Ground-state bootstrap of a Fermi–Pasta–Ulam–Tsingou chain with fixed ends

On the whole of ℝ², with ħ = 1, H = ½(p_x² + p_y²) + V and
  V = 0.1[x³ + (y − x)³ − y³] + [x⁴ + (y − x)⁴ + y⁴].
Bound the ground energy E₀ on both sides.

Bounds, including derived ones, are rounded outwards (lower ones down, upper ones up). Widths and growth factors come from the printed numbers, and keep two significant digits.

Expanded, V = 2x⁴ − 4x³y + 6x²y² − 4xy³ + 2y⁴ + 0.3x²y − 0.3xy². The ground state is invariant under (x, y) → (−y, −x). The partial derivatives of V are
  V_x = 8x³ − 12x²y + 12xy² − 4y³ + 0.6xy − 0.3y²
  V_y = −4x³ + 12x²y − 12xy² + 8y³ + 0.3x² − 0.6xy
Stationarity, ⟨[H, O]⟩ = 0, gives
  O = xp_x: ⟨p_x²⟩ = 8⟨x⁴⟩ − 12⟨x³y⟩ + 12⟨x²y²⟩ − 4⟨xy³⟩ + 0.6⟨x²y⟩ − 0.3⟨xy²⟩
  O = p_x: 8⟨x³⟩ − 12⟨x²y⟩ + 12⟨xy²⟩ − 4⟨y³⟩ + 0.6⟨xy⟩ − 0.3⟨y²⟩ = 0
So E₀ = ⟨ε⟩, with ε = 6x⁴ − 12x³y + 18x²y² − 12xy³ + 6y⁴ + 0.75x²y − 0.75xy².

Every state has ⟨O†O⟩ ≥ 0, and the ground state also has ⟨O†[H, O]⟩ ≥ 0, as O cannot lower its energy. For O = ∂_x + W, with a polynomial W, these are ⟨P⟩ ≥ 0 and ⟨N⟩ ≥ 0, where
  P = xV_x + W² − W_x, N = ½V_xx − 2WV_x + 0.5|∇W|², and likewise in the other variables.

From below:
  O = ∂_x + 1.9x − 0.5y + 0.1xy: P₁ = 8x⁴ − 12x³y + 12.01x²y² − 4xy³ + 0.98x²y − 0.4xy² + 3.61x² − 1.9xy + 0.25y² − 0.1y − 1.9
  O = ∂_y − 0.5x + 1.9y − 0.1xy: P₂ = −4x³y + 12.01x²y² − 12xy³ + 8y⁴ + 0.4x²y − 0.98xy² + 0.25x² − 1.9xy + 3.61y² + 0.1x − 1.9
  ε − 0.5P₁ − 0.5P₂ = 2x⁴ − 4x³y + 5.99x²y² − 4xy³ + 2y⁴ + 0.06x²y − 0.06xy² − 1.93x² + 1.9xy − 1.93y² − 0.05x + 0.05y + 1.9
This equals 1.38 + vᵀGv, where the positive pivots of G's Gaussian elimination show that it is a sum of squares:
  v = (y², xy, x², y, x, 1), G = [2, −2, 1.9, 0, 0.01, −0.99; −2, 2.19, −2, −0.04, 0.04, 0.98; 1.9, −2, 2, −0.01, 0, −0.99; 0, −0.04, −0.01, 0.05, −0.03, 0.025; 0.01, 0.04, 0, −0.03, 0.05, −0.025; −0.99, 0.98, −0.99, 0.025, −0.025, 0.52], pivots ≈ 2.0, 0.19, 0.14, 0.035, 0.028, 0.0036
Hence E₀ ≥ 1.38.

From above:
  O = ∂_x + 3.28x − 0.364y − 0.034x² + 0.034xy + 0.068y²: N₃ = 0.544x⁵ − 1.36x⁴y + 0.544x³y² + 0.544x²y³ − 1.36xy⁴ + 0.544y⁵ − 52.48x⁴ + 84.5848x³y − 87.5172x²y² + 34.9148xy³ − 2.8712y⁴ − 3.936x²y + 2.4048xy² − 0.2184y³ + 12.00289x² − 11.997688xy + 6.009826y² − 0.235416x + 0.362016y + 5.445448
  O = ∂_y − 0.364x + 3.28y − 0.068x² − 0.034xy + 0.034y²: N₄ = −0.544x⁵ + 1.36x⁴y − 0.544x³y² − 0.544x²y³ + 1.36xy⁴ − 0.544y⁵ − 2.8712x⁴ + 34.9148x³y − 87.5172x²y² + 84.5848xy³ − 52.48y⁴ + 0.2184x³ − 2.4048x²y + 3.936xy² + 6.009826x² − 11.997688xy + 12.00289y² − 0.362016x + 0.235416y + 5.445448
  −ε − 0.15N₃ − 0.15N₄ − 0.01V_x + 0.01V_y = 2.30268x⁴ − 5.92494x³y + 8.25516x²y² − 5.92494xy³ + 2.30268y⁴ − 0.15276x³ + 0.44112x²y − 0.44112xy² + 0.15276y³ − 2.6989074x² + 3.5873064xy − 2.6989074y² + 0.0896148x − 0.0896148y − 1.6336344
This equals −2.5 + vᵀGv:
  v = (y², xy, x², y, x, 1), G = [2.30268, −2.96247, 2.14, 0.07638, −0.0952, −1.36; −2.96247, 3.97516, −2.96247, −0.12536, 0.125, 1.81; 2.14, −2.96247, 2.30268, 0.09556, −0.07638, −1.36; 0.07638, −0.12536, 0.09556, 0.0210926, −0.0163468, −0.0448074; −0.0952, 0.125, −0.07638, −0.0163468, 0.0210926, 0.0448074; −1.36, 1.81, −1.36, −0.0448074, 0.0448074, 0.8663656], pivots ≈ 2.3, 0.16, 0.047, 0.012, 0.0046, 0.030
Hence E₀ ≤ 2.5.

Give weight 1 to x and y and weight 2 to each momentum. Both conditions, for all O up to a total weight, and stationarity, for products of two such O, form a semidefinite program in the moments. Its least and greatest ⟨H⟩ bound E₀, and its duals are checked exactly. The width between the bounds is relative to the zero-point energy, E₀ − min V ≈ 1.79.

constraints | free moments | lower | upper | width | seconds
⟨V⟩ with position moments only | 8 | −0.0001 | none | — | 0.02
weight 2, without ⟨O†[H, O]⟩ ≥ 0 | 7 | 1.43 | none | — | 0.02
weight 2 (8 operators) | 9 | 1.43 | 2.35 | 0.51 | 0.04
weight 3 (16 operators) | 19 | 1.7903 | 1.835 | 0.025 | 0.08
weight 4 (30 operators) | 29 | 1.793562 | 1.79395 | 2.2×10⁻⁴ | 0.2
weight 5 (50 operators) | 47 | 1.79357611 | 1.79357664 | 3.0×10⁻⁷ | 0.8

Trial states give E₀ ≤ 1.95 (Hartree product) and E₀ ≤ 1.79357614 (44 oscillator states a variable). The bootstrap's upper bound passes the first at weight 3.

With constraints left out at weight 4, each bound's distance from the opposite end of the best interval, [1.79357611, 1.79357614], grows by the factor in brackets:

restriction | lower | upper
momenta appear in no product | 1.783 (×750) | 2.34 (×1500)
no product of two momenta | 1.79345 (×8.9) | 1.79405 (×1.3)
no O above weight 2 mixes variables | 1.773 (×1500) | 1.843 (×130)
⟨O†[H, O]⟩ ≥ 0 only to weight 3, stationarity kept | 1.7903 (×230) | 1.834 (×110)
⟨O†O⟩ only to weight 3 | 1.7914 (×150) | 1.805 (×31)

The same constraints bound other means. The further columns are uncertified.

mean of | certified at weight 4 | a loose optimum at weight 2, without ⟨O†[H, O]⟩ ≥ 0 | Hartree product state
x | [0.002410, 0.002504] | 0.0030 | 0.0055
x² | [0.23617, 0.23634] | 0.28 | 0.19
xy | [0.07417, 0.07429] | 0.076 | 0 within 10⁻⁴
x⁴ | [0.15506, 0.15512] | 0.13 | 0.11
p_x² | [1.19580, 1.19607] | 0.95 | 1.30

The covariance of x and y is in [0.07417, 0.07430], so they are correlated. O = x + y − 0.01x² + 0.01y² − 0.06x³ − 0.05x²y − 0.05xy² − 0.06y³ has zero mean, ⟨O[H, O]⟩ ≤ 0.886 and ⟨O²⟩ ≥ 0.5523, so E₁ − E₀ ≤ 1.605 (diagonalization gives 1.602). The variance of x is at least 0.236, so the dipole sum rule makes its polarizability at least 4 × 0.236² ≥ 0.222.